Bose–Hubbard model on the two-sublattice square lattice at filling 3/2

Each site of the infinite two-sublattice square lattice (A and B sites alternate as on a chessboard) holds any number of bosons, n = b†b. An A site (1/2 of all) has 4 neighbours, and a B site has 4 neighbours.
H = −Σ_⟨ij⟩ K_ij + Σ u_i, with K_ij = b_i†b_j + h.c. and u = 6n(n − 1), to which B sites add 8n.
Bound e, the lowest energy per site at mean density ⟨n⟩ = 3/2.

Bounds and percentage ranges are rounded outwards (lower ends down, upper ends up). Gaps and other percentages come from the printed numbers.

Anderson's bound writes H as a sum of overlapping cluster Hamiltonians h, each at least its lowest level. A chemical potential handles the density: replacing u by v = u − 10.2n shifts e by −15.3. Each h conserves N = Σ n, so small N can be diagonalized (levels at or near the minimum are rounded down, to certified floors). For the tail of large N, h is bounded by a sum of one-site floors, since ±K_ij ≤ n_i + n_j.
A bond, from A to B, has h = −K₁₂ + ¼v₁ + ¼v₂. On |0, 3⟩, |1, 2⟩, |2, 1⟩, |3, 0⟩ it is [7.35, −√3, 0, 0; −√3, −0.65, −2, 0; 0, −2, −2.65, −√3; 0, 0, −√3, 1.35]. For N = 0…3 the lowest levels are 0, −2.964, −4.322, −4.3416. For whole n the floor is 1.5n² − 5.05n ≥ 2n − 8.1 on A and 1.5n² − 3.05n ≥ 2n − 4.1 on B, so h ≥ 2N − 12.2, which is at least −4.2 from N = 4 on. So e ≥ 15.3 + 2 × (−4.3416) ≥ 6.616.

For the star of bonds around an A site, let h be 0.4u − 5.47n at the centre, plus the mean of 0.25u − 3.19n − 1.32K over its 4 neighbours. For N = 0…12 the lowest levels are 0, −5.553, −6.961, −7.735, −8.308, −8.718, −8.951, −8.9723, −8.803, −8.456, −7.93, −7.214, −6.312. For whole n the floor is 2.4n² − 9.19n ≥ 1.2n − 11.18 on the centre and 0.375n² − 1.0025n ≥ 1.2n − 3.2325 on each of 4 tips, so h ≥ 1.2N − 24.11, which is at least −8.51 from N = 13 on.
For the star of bonds around a B site, let h be 0.75u − 10.33n at the centre, plus the mean of 0.6u − 8.05n − 2.68K over its 4 neighbours. For N = 0…13 the lowest levels are 0, −4.943, −7.689, −10.115, −12.259, −14.067, −15.257, −16.02, −16.414, −16.4184, −15.949, −15.035, −13.715, −11.989. For whole n the floor is 4.5n² − 11.51n ≥ 2n − 9.02 on the centre and 0.9n² − 3.5825n ≥ 2n − 8.6475 on each of 4 tips, so h ≥ 2N − 43.61, which is at least −15.61 from N = 14 on.
The stars add up to H with u replaced by u − 13.52n, so e ≥ 20.28 + 1/2 × (−8.9723) + 1/2 × (−16.4184) ≥ 7.584.

Trial states bound e from above. The best Gutzwiller product of one-site states that was found has probabilities P(0), P(1), … ≈ 0.009, 0.291, 0.590, 0.106, 0.004, <0.001, … with |⟨b⟩| = 1.11 on A, and 0.096, 0.633, 0.253, 0.018, <0.001, … with |⟨b⟩| = 0.93 on B. From its unrounded amplitudes, on-site energy 12.228 and hopping −4.154 give e ≤ 8.074. Products of clusters of 2 sites, holding 1/4 of the bonds, give 8.036. Those of 4 sites, holding 1/2 of the bonds, give 7.991.

In the table, a cluster's bonds first have equal weights within a class, each with its share of its ends. Then each u, n and bond gets its own weight. The chemical potential is optimized for every entry. Sectors up to the listed N are certified one by one, on symmetric states, which hold the lowest level by Perron–Frobenius. A double star is a bond and every bond that touches it. Gaps from the reweighted bounds to 7.991 are relative to T = 4.18, the size of the hopping energy in the cluster product.
clusters | sites | N ≤ | states in the largest sector | e ≥ (equal) | e ≥ (reweighted) | gap | seconds
bonds | 2 | 24 | 25 | 6.616 | 6.616 | 33% | 0.1
4-rings | 4 | 10 | 91 | 7.345 | 7.345 | 15% | 0.1
stars | 5, 5 | 15 | 295 | 7.574 | 7.590 | 9.6% | 1
two 4-rings on one bond | 6 | 14 | 5916 | 7.536 | 7.577 | 9.9% | 1
double stars | 8 | 22 | 89233 | 7.637 | 7.687 | 7.3% | 55

Once averaged over the lattice's symmetries, a state has the same ⟨n⟩, ⟨u⟩ and ⟨K⟩ throughout each class, and reweighting exploits that. The optimum of the equally weighted double stars has these uncertified averages:
part | averages | its best share of the class's u or K
α: 1 B site of degree 4 | ⟨n⟩ = 1.19, ⟨u⟩ = 13.17 | 0.73
β: 1 A site of degree 4 | ⟨n⟩ = 1.81, ⟨u⟩ = 11.09 | 0.67
γ: 3 B sites of degree 1 | ⟨n⟩ = 1.18, ⟨u⟩ = 12.55 | 0.27
δ: 3 A sites of degree 1 | ⟨n⟩ = 1.82, ⟨u⟩ = 11.05 | 0.33
1 bond α–β | ⟨K⟩ = 1.98 | 0.29
3 bonds β–γ | ⟨K⟩ = 2.19 | 0.33
3 bonds α–δ | ⟨K⟩ = 2.22 | 0.38
After reweighting, ⟨u⟩ = 13.00 on B sites, ⟨u⟩ = 11.05 on A sites and ⟨K⟩ = 2.17 on bonds. Leaving the weights of n, of u or of the bonds unoptimized gives 7.662, 7.654 or 7.649. With all weights free, also making equivalent sites agree on every P(n) up to n = 5 adds nothing visible. At the reweighted optimum (7.687) the 8-site cluster has N = 12. Thus 7.687 ≤ e ≤ 7.991, and the Gutzwiller bound is too high by 1.9% to 9.3% of T.

With the hopping scaled by s, using reweighted stars:
s | e ≥ | Gutzwiller e ≤ | its largest |⟨b⟩|
1/4 | 9.893 | 10.001 | 0
1/2 | 9.457 | 9.795 | 0.83
3/4 | 8.634 | 9.045 | 1.04
5/4 | 6.437 | 6.988 | 1.15
3/2 | 5.218 | 5.827 | 1.18
2 | 2.653 | 3.363 | 1.21
As e is concave in s, the true hopping energy at s = 1 is at least (2.653 − 7.991)/1 = −5.338 and at most (7.991 − 9.457)/0.5 = −2.932.